Quantum bond vibrations in an acyclic C₈H₁₀²⁺ skeleton

In a Su–Schrieffer–Heeger model without Coulomb terms, 6 π electrons in all, each of spin ½, move on 8 carbon atoms, bonded along 1–2–3–4–5–6, 3–8, 4–7. The one-electron matrix h has −t on each of the 7 bonds, and each t is the coordinate of its own untruncated oscillator, with the potential (t − 1)²/κ and the quantum ω. In units of an unstrained bond's hopping, κ = 1 and ω = 0.05. Enclose the ground energy E, counted from the free oscillators' zero-point energy.

Bounds are rounded outwards (lower ones down, upper ones up), and both terms of a bond's energy are rounded so as to lower it. The tables' gaps come from the printed numbers.

At t = 1, det(x + h) = (x⁴ + x³ − 3x² − x + 1)(x⁴ − x³ − 3x² + x + 1). The occupied Hückel levels are −2.095, −1.356, −0.738, which before rounding give −8.377. A Lewis structure that doubles 1–2, 3–8, 4–7, at t = 2, gives E ≤ −3·3 = −9.

At any geometry the electrons' energy is at least −tr|X| − 2μ, with X = h − μ, and tr|X| ≤ tr(A + XA⁻¹X)/2 for every matrix A > 0. That is quadratic in the t's, so H lies above a set of softened harmonic oscillators. For μ = 0 and a diagonal A, each atom adds −A/2. A bond gains −ct², with c the mean of 1/A on its two atoms, and its ground energy is −c/(1 − κc) + (ω/2)(√(1 − κc) − 1).
A = 2.3, as in McClelland's bound, gives E ≥ −8·1.15 − 7(0.7693 + 0.0063) = −14.6292. Better, take A = 1.8 on the four atoms with one bond, 2.5 on the two atoms with two bonds and 2.9 on the two atoms with three bonds:
two bonds of type 1–2: c = 43/90, 1 − κc = 47/90, energy −0.9149 − 0.007
two bonds of type 1–3: c = 235/522, 1 − κc = 287/522, energy −0.8189 − 0.0065
two bonds of type 2–3: c = 54/145, 1 − κc = 91/145, energy −0.5935 − 0.0052
one bond of type 3–3: c = 10/29, 1 − κc = 19/29, energy −0.5264 − 0.0048
So E ≥ −(4·1.8 + 2·2.5 + 2·2.9)/2 − 2·0.9219 − 2·0.8254 − 2·0.5987 − 1·0.5312 = −14.2232.

From above, relaxing the bonds to t = 1 + κp, with p the bond order, moves the levels to −3.22, −2.26, −1.39, at an elastic cost of 2.710. From the unrounded levels, that determinant gives E ≤ −11.042, and mixing in states with one phonon and one electron–hole pair gives E ≤ −11.063 (20 ms). The unrounded levels' HOMO–LUMO gap goes from 0.260 to 0.616. The tables give upper minus lower bound relative to the upper bound's gain over Hückel, here 2.686. The choice A = |X|, with μ at the Fermi level, makes the inequality exact at one geometry. At the relaxed one its diagonal is 1.79, 2.26, 2.46, 2.46, 2.26, 1.79, 1.46, 1.46. The first two rows are worked above, and the last bound is a separate certificate with a full matrix A.
A | E ≥ | gap
a number | −14.6292 | 133%
by number of bonds | −14.2232 | 118%
|X| with every t ≈ 1.60 | no bound: the oscillators are unstable | undefined
|X| at the relaxed geometry | no bound: the oscillators are unstable | undefined
optimized (0.3 s) | −11.244 | 6.7%

The optimized A leaves frequencies of 0.05, 0.07, 0.32, 0.38, 0.56, 0.69, 0.75 times ω. Against the determinant it loses 0.202, 48% of that in the potential's minimum and 52% in zero-point energy, while the phonon admixture gains 0.021. Uncertified:
bonds | Hückel p | relaxed t | mean t in the lower bound
1–2, 5–6 | 0.80 | 1.87 | 1.77
2–3, 4–5 | 0.50 | 1.42 | 1.47
3–4 | 0.51 | 1.58 | 1.44
3–8, 4–7 | 0.55 | 1.50 | 1.57

one change | range of relaxed t | E ≥, relaxed A | E ≥, optimized A | E ≤ | gap
ω = 0.03 | as above | unstable | −11.202 | −11.055 | 5.5%
ω = 0.3 | as above | unstable | −11.713 | −11.146 | 20%
ω = 0.5 | as above | unstable | −12.028 | −11.197 | 29%
ω = 1 | as above | unstable | −12.704 | −11.293 | 48%
κ = 0.1 | 1.05 to 1.08 | −8.658 | −8.658 | −8.643 | 5.6%
κ = 0.2 | 1.10 to 1.16 | −8.939 | −8.938 | −8.910 | 5.3%
κ = 0.3 | 1.14 to 1.25 | −9.221 | −9.218 | −9.177 | 5.1%
κ = 1.2 | 1.49 to 2.06 | unstable | −11.854 | −11.609 | 7.6%
κ = 1.5 | 1.57 to 2.35 | unstable | −12.790 | −12.433 | 8.8%